Relaxation rate of a kinetically constrained spin chain

In equilibrium the sites of an infinite chain independently hold 0 or 1, with probabilities 2/5 and 3/5. Site i is redrawn at rate 1 in the surroundings ·00, at rate 2 in the surroundings ·01 and at rate 3 in the surroundings ·11 (the dot is site i), and is frozen otherwise. Bound the generator's gap Δ.

All bounds are rounded outwards (lower ones down, upper ones up). The percentage width comes from the printed bounds, as does the percentage after “at least”, which is rounded down.

Minus the generator is H = Σhᵢ, where hᵢ = g(1 − average over site i), and the rate g depends on the context, which is written with a dot for that site. A site with 11 on its right is always mobile, so that string can spread to free any site, and only constants are invariant.

On 2 free sites (in parentheses) between fixed ones, the nonzero blocks of H are
(00,01,10,11)00: [[6,−3,−3,0], [−2,2,0,0], [−2,0,5,−3], [0,0,−2,2]]/5, characteristic polynomial x(x − 1)(5x² − 10x + 2), eigenvalues 0, (5 − √15)/5, 1, (5 + √15)/5
(00,01,10,11)01: [[9,−6,−3,0], [−4,4,0,0], [−2,0,8,−6], [0,0,−4,4]]/5, characteristic polynomial x(x − 2)(5x² − 15x + 4), eigenvalues 0, (15 − √145)/10, 2, (15 + √145)/10
(00,10)10: [[6,−6], [−4,4]]/5, eigenvalues 0, 2
(00,01,10,11)11: [[15,−9,−6,0], [−6,15,0,−9], [−4,0,13,−9], [0,−6,−6,12]]/5, characteristic polynomial x(x − 3)(5x² − 40x + 69), eigenvalues 0, (20 − √55)/5, 3, (20 + √55)/5
(01,11)10: [[9,−9], [−6,6]]/5, eigenvalues 0, 3

On 3 free sites, the slowest blocks of H are
(000,001,010,011,100,101,110,111)00: [[9,−3,−3,0,−3,0,0,0], [−2,8,0,0,0,−6,0,0], [−2,0,5,−3,0,0,0,0], [0,0,−2,11,0,0,0,−9], [−2,0,0,0,8,−3,−3,0], [0,−4,0,0,−2,6,0,0], [0,0,0,0,−2,0,5,−3], [0,0,0,−6,0,0,−2,8]]/5, characteristic polynomial x(x − 1)(5x² − 10x + 2)(125x⁴ − 1125x³ + 3525x² − 4415x + 1746), eigenvalues 0, (5 − √15)/5, 0.729, 1, (5 + √15)/5, …
(000,001,010,011,100,101,110,111)01: [[12,−6,−3,0,−3,0,0,0], [−4,10,0,0,0,−6,0,0], [−2,0,8,−6,0,0,0,0], [0,0,−4,13,0,0,0,−9], [−2,0,0,0,11,−6,−3,0], [0,−4,0,0,−4,8,0,0], [0,0,0,0,−2,0,8,−6], [0,0,0,−6,0,0,−4,10]]/5, characteristic polynomial x(x − 2)(5x² − 15x + 4)(125x⁴ − 1375x³ + 5250x² − 8030x + 4084), eigenvalues 0, (15 − √145)/10, 1.05, 1.95, 2, …
(000,010,100,110)10: [[9,−6,−3,0], [−4,4,0,0], [−2,0,8,−6], [0,0,−4,4]]/5, characteristic polynomial x(x − 2)(5x² − 15x + 4), eigenvalues 0, (15 − √145)/10, 2, (15 + √145)/10

A short certificate, checked exactly, is M = 0.2{h₁,h₂} + 0.4{h₂,h₃} + 0.3{h₃,h₄} + 0.1{h₄,h₅} + 0.5{h₁,h₃} + 0.27{h₂,h₄} + 0.23{h₃,h₅} + 0.6{h₁,h₄} + 0.4{h₂,h₅} + {h₁,h₅} + ΣᵢΣ_P aᵢ(P) g(P) Pᵢ ≥ 0, where h = Σg(P) P, with one projector P for each context:
context | g | a₁, a₂, a₃, a₄, a₅ | g − Σa
·00 | 1 | 0.04, 0.17, 0.25, 0.1, 0.08 | 0.36
·01 | 2 | −0.05, 0.3, 0.8, 0.45, 0.14 | 0.36
·11 | 3 | 1.06, 0.55, 0.66, 0.26, 0.11 | 0.36
The anticommutators have total weight 1 at each distance up to 4, as in H², and farther terms commute and have products ≥ 0. So the translates of M add up to at most H² − 0.36H, and Δ ≥ 0.36.

Upper bounds. A test function Σₓe^(ikx)uₓ gives Δ ≤ f/S, its Dirichlet form over its variance, per site. Below, [w] is 1 where the string w occurs and 0 elsewhere. For u = [010] at k = π, f sums probability × rate × |change|² over one direction of each move that contributes: 0(1→0)00 24/625 × 2/5 × 1; 0(1→0)01 36/625 × 4/5 × 1; 01(1→0)00 72/3125 × 2/5 × 1; 01(1→0)01 108/3125 × 4/5 × 1; 01(1→0)11 162/3125 × 6/5 × 1. S is the Fourier sum of the covariances at all distances, and both come from unrounded values. The best few distinct bounds from each length of string, with k the best multiple of π/2 or π/3 for each u:
u | mean | covariance at distance 0, 1, … | k | S | f | Δ ≤
[0] | 2/5 | 6/25 | 0 | 6/25 | 258/625 | 43/25
[10] | 6/25 | 114/625, −36/625 | π | 186/625 | 366/625 | 61/31
[11] | 9/25 | 144/625, 54/625 | 0 | 252/625 | 2556/3125 | 71/35
[010] | 12/125 | 0.0868, −144/15625, 216/15625 | π | 2076/15625 | 2508/15625 | 209/173
[110] | 18/125 | 0.123, −324/15625, −324/15625 | π/2 | 2574/15625 | 3762/15625 | 19/13
[0101] | 36/625 | 0.0543, −0.00332, 0.0105, −0.00332 | π | 0.0886 | 0.170 | 1.92
[01010] | 72/3125 | 0.0225, −0.000531, 0.00500, −0.000531, … | π | 353736/9765625 | 25704/390625 | 525/289
[101010] | 216/15625 | 0.0136, −0.000191, 0.00313, −0.000191, … | π | 0.0222 | 0.0579 | 2.61
Optimizing u on 2, 3, 7, 9 sites (2, 4, 64, 256 parameters, 0.5 s) gives Δ ≤ 1.72, 1.02, 0.828, 0.819.

Lower bounds. Let εₘ be the least nonzero level of m consecutive terms with the worst fixed boundary. Terms more than 2 apart commute, so their products are ≥ 0, and ‖h‖ ≤ 3. Squaring the block and adding its translates, as Knabe did, then gives Δ ≥ (mεₘ − 2² × 3)/(m − 2), which no length below makes positive. More flexibly, a semidefinite program makes Σᵢⱼhᵢhⱼ/(m − |i − j|) − γΣhᵢ/m + Y⊗1 − 1⊗Y ≥ 0 on the block, where Y acts on the excited states of m − 1 terms, within each class of strings that they connect. Over all translates Y cancels and only distant products are missing, so H² ≥ γH and Δ ≥ γ.
m | largest matrix | εₘ ≥ | that boundary | unknowns in Y | γ | seconds
3 | 8 | 0.2254 | …00 | 20 | 0.180 | 0.03
4 | 16 | 0.2254 | …00 | 96 | 0.307 | 0.04
5 | 32 | 0.2254 | …00 | 416 | 0.647 | 0.1
6 | 64 | 0.2254 | …00 | 1728 | 0.735 | 3
7 | 128 | 0.2254 | …00 | 7040 | 0.790 | 64
8 | 256 | 0.2254 | …00 | – | not run | 0.1

What mattered at m = 6. Each version of that inequality is limited by a worst block state (uncertified), whose products at distance 0, 1, … add up to about the best γ, in units of its energy. With Y = 0 it has ≈0, ≈0, ≈0, ≈0, 50, 50% of its energy on successive terms, whereas Y forces equal shares.
version | % of its energy in the leading contexts | products by distance | γ
Y = 0 | ·00: 100 | 1.0000, −0.9295, ≈0, ≈0, ≈0, ≈0 | 0.0704
no products beyond distance 2 | ·00: 52, ·11: 25, ·01: 23 | 1.732, −0.454, −0.977 | 0.300
full | ·00: 53, ·11: 24, ·01: 23 | 1.714, −0.422, −0.798, 0.104, 0.123, 0.014 | 0.735

So 0.790 ≤ Δ ≤ 0.819, a width of 3.5% of the upper bound. The level ε₈ ≤ 0.2255, with ≈0, ≈0, ≈0, ≈0, ≈0, ≈0, 50, 50% of its energy on successive terms, lies at least 71% below Δ: the ends put it inside the bulk gap.